A moment bootstrap for the t–J model on the square lattice with diagonal bonds at n = 3/5

Spin-½ electrons move on an infinite two-dimensional lattice, and the operators c are projected so that no site is doubly occupied. The bond vectors, in the lattice basis, are of two types:
  α (sides): (1,0), (0,1), with t = 1, J = 0.3
  β (diagonals): (1,1), (1,−1), with t = 0.5, J = 0.07
Each site has eight bonds.

  H = Σ_bonds [−t T_ij + J(S_i·S_j − (1/4) n_i n_j)],

with T_ij = Σ_σ (c†_iσ c_jσ + h.c.), n_i = n_i↑ + n_i↓ and S_i the spin at i. There are n = 3/5 electrons per site, and e is the ground-state energy per site. Which families of operators raise the lower bound on e most?

Bounds on e are rounded outwards (lower ones down, upper ones up), and a tiny safety margin can shift even round values. Gaps and percentages come from the rounded bounds.

For any operators O_a, the matrix ⟨O_a† O_b⟩ is positive semidefinite. The expectation values (moments) of a ground state averaged over the symmetries of H obey this. So the least energy of all symmetric moments that do, and that have the given density, is a lower bound, which a sum of squares certifies. Sites are named by position, so 10 is the site at (1,0). The equation of motion
  [c↑(11), H] = −0.5 [c↑(00) + c↑(02) + c↑(20) + c↑(22)] − [c↑(01) + c↑(10) + c↑(12) + c↑(21)] − 0.0175 [n(00) + n(02) + n(20) + n(22)] c↑(11) + 0.035([S(00) + S(02) + S(20) + S(22)]·σ c(11))↑ + 0.25 n(11) [c↑(00) + c↑(02) + c↑(20) + c↑(22)] − 0.5(S(11)·σ [c(00) + c(02) + c(20) + c(22)])↑ − 0.075 [n(01) + n(10) + n(12) + n(21)] c↑(11) + 0.15([S(01) + S(10) + S(12) + S(21)]·σ c(11))↑ + 0.5 n(11) [c↑(01) + c↑(10) + c↑(12) + c↑(21)] − (S(11)·σ [c(01) + c(10) + c(12) + c(21)])↑
suggests which O to try, with σ the Pauli matrices.

Positive density matrices on single bonds, kept throughout, give e ≥ −2.5481. At that optimum the amplitudes g = ⟨c†_i↑ c_j↑⟩ around a site have Σg² = 8 × 0.200² ≈ 0.320, above Pauli's limit ⟨n↑⟩(1 − ⟨n↑⟩) = 0.300 × 0.700 ≈ 0.210. Operators are taken from windows: those of radius 0 to 3, counted in bonds, around the sites 00 01 02 10 11 12 20 21 hold 8, 24, 48 and 80 sites. Taking as O every c_i and c†_i in the largest window gives −1.5657. That optimum has Σg² = 4 × 0.138² + 4 × 0.050² ≈ 0.086. The site is empty, spin up or spin down with probabilities 0.400, 0.300 and 0.300, and Cauchy–Schwarz limits Σg² to 0.400 × 0.300 ≈ 0.120. With windows of radius 0, 1, 2 and 3 this bound is −1.7905, −1.6038, −1.5792 and −1.5657.

Upper bounds come from trial states. Uncorrelated sites, filled at random, have energy about −0.0666. A Fermi sea with one fixed spin direction on each site (a net spin of 0.30 per site) gives e ≤ −0.7383. Separate strips holding 13/16 of the bonds, in matrix-product states of bond dimension 120, give e ≤ −1.0431. A gap is the distance from a lower bound to −1.0431, relative to the energy −0.0666 + 1.0431 = 0.9765 gained over the uncorrelated sites.

Each round now tries every remaining family and keeps the best. One-site operators fill the window of radius 1, and the others that of radius 0, which has 17 bonds. Here a pair i, j is a bond; a triple i, j, k is any three connected sites; l is two bonds from i; ñ_i = n_i − 2/3. Adjoints and all spin components are included. The 5-site ρ is the density matrix of the sites 00 01 02 10 11. A ground state also has ⟨[H, O]⟩ = 0, which is tried for number-conserving O of low degree whose equation needs no new moments. Each entry is the rise of the rounded lower bound, in percent of the distance 0.5226 from −1.5657 to the upper bound, and 0 stands for anything under 0.05.
family | new moments at first | round 1 | round 2 | round 3 | round 4
{n_i, S_i, c†_i c_j} | 121 | 27.7 | 0.7 | 0 | 0
c_i c_j | 38 | 0 | 0.3 | 0 | 0
ñ_i c_j | 155 | 21.1 | 2.1 | kept | kept
S_i c_j | 196 | 56.4 | kept | kept | kept
S_i S_j | 41 | 9.3 | 0 | 0 | 0
ñ_i ñ_j | 20 | 0 | 0 | 0 | 0
c_i c_j c_k | 748 | 0 | 0 | 0 | 0
c†_i c_l | 55 | 0 | 0 | 0 | 0
S_i c_l | 254 | 9.6 | 1.7 | 1.3 | kept
5-site ρ | 452 | 33.3 | 1.4 | 0.2 | 0.1
⟨[H, O]⟩ = 0 | 0 | no equations | no equations | no equations | no equations
Most of what 5-site ρ offered in round 1 is also supplied by S_i c_j. Most of what {n_i, S_i, c†_i c_j} offered in round 1 is also supplied by S_i c_j.

In the ladder each row adds to those above it. The last columns are some uncertified means at one optimum. Sums and limits use their unrounded values.
added | moments | largest matrix | seconds for this solve alone | lower bound | gap | T_ij on α | S_i·S_j on α | n_i n_j on α | T_ij on β | S_i·S_j on β | Σg² | its Cauchy–Schwarz limit
bonds only | 7 | 2 | <0.1 | −2.5481 | 154% | 0.800 | −0.150 | 0.200 | 0.800 | −0.150 | 0.320 | 0.120
c_i | 49 | 80 | 0.1 | −1.5657 | 54% | 0.551 | −0.244 | 0.325 | 0.200 | −0.375 | 0.086 | 0.120
S_i c_j | 245 | 114 | 0.6 | −1.2709 | 23% | 0.457 | −0.084 | 0.355 | 0.232 | −0.040 | 0.066 | 0.120
ñ_i c_j | 462 | 148 | 2 | −1.2601 | 22% | 0.455 | −0.089 | 0.320 | 0.231 | −0.041 | 0.065 | 0.120
S_i c_l | 770 | 170 | 4 | −1.2532 | 22% | 0.454 | −0.081 | 0.319 | 0.230 | −0.040 | 0.065 | 0.120
5-site ρ | 1082 | 170 | 5 | −1.2525 | 21% | 0.454 | −0.081 | 0.319 | 0.230 | −0.040 | 0.065 | 0.120
all the others at once | 1695 | 170 | 9 | −1.2523 | 21% | 0.454 | −0.081 | 0.319 | 0.230 | −0.039 | 0.065 | 0.120
A spin with eight neighbours has Σ_j S_i·S_j ≥ −2.5. In the row 'c_i', a site holds a spin with probability 0.600, which allows −1.500, yet the sum is −2.475. The later rows respect this to 0.01.

From the bound −1.2525 after round 4, leaving out c_i costs 0.1591; S_i c_j costs 0.0742; S_i c_l costs 0.0063; ñ_i c_j costs 0.0034; 5-site ρ costs 0.0007.

The gap 0.2092 of the best bound splits among the terms of H by the difference of their uncertified means:
term | coefficient per site | mean in the bound | in the best trial state | part of the gap
T_ij on α bonds | −2 | 0.4539 | 0.3704 | 0.167
S_i·S_j on α bonds | 0.6 | −0.0811 | −0.0749 | 0.004
T_ij on β bonds | −1 | 0.2303 | 0.1919 | 0.038
Three smaller terms, not listed, make up 0.0001.

Result: −1.2523 ≤ e ≤ −1.0431, a gap of 21%. The best mean-field energy found, −0.7383, is too high by 0.3048 to 0.5140.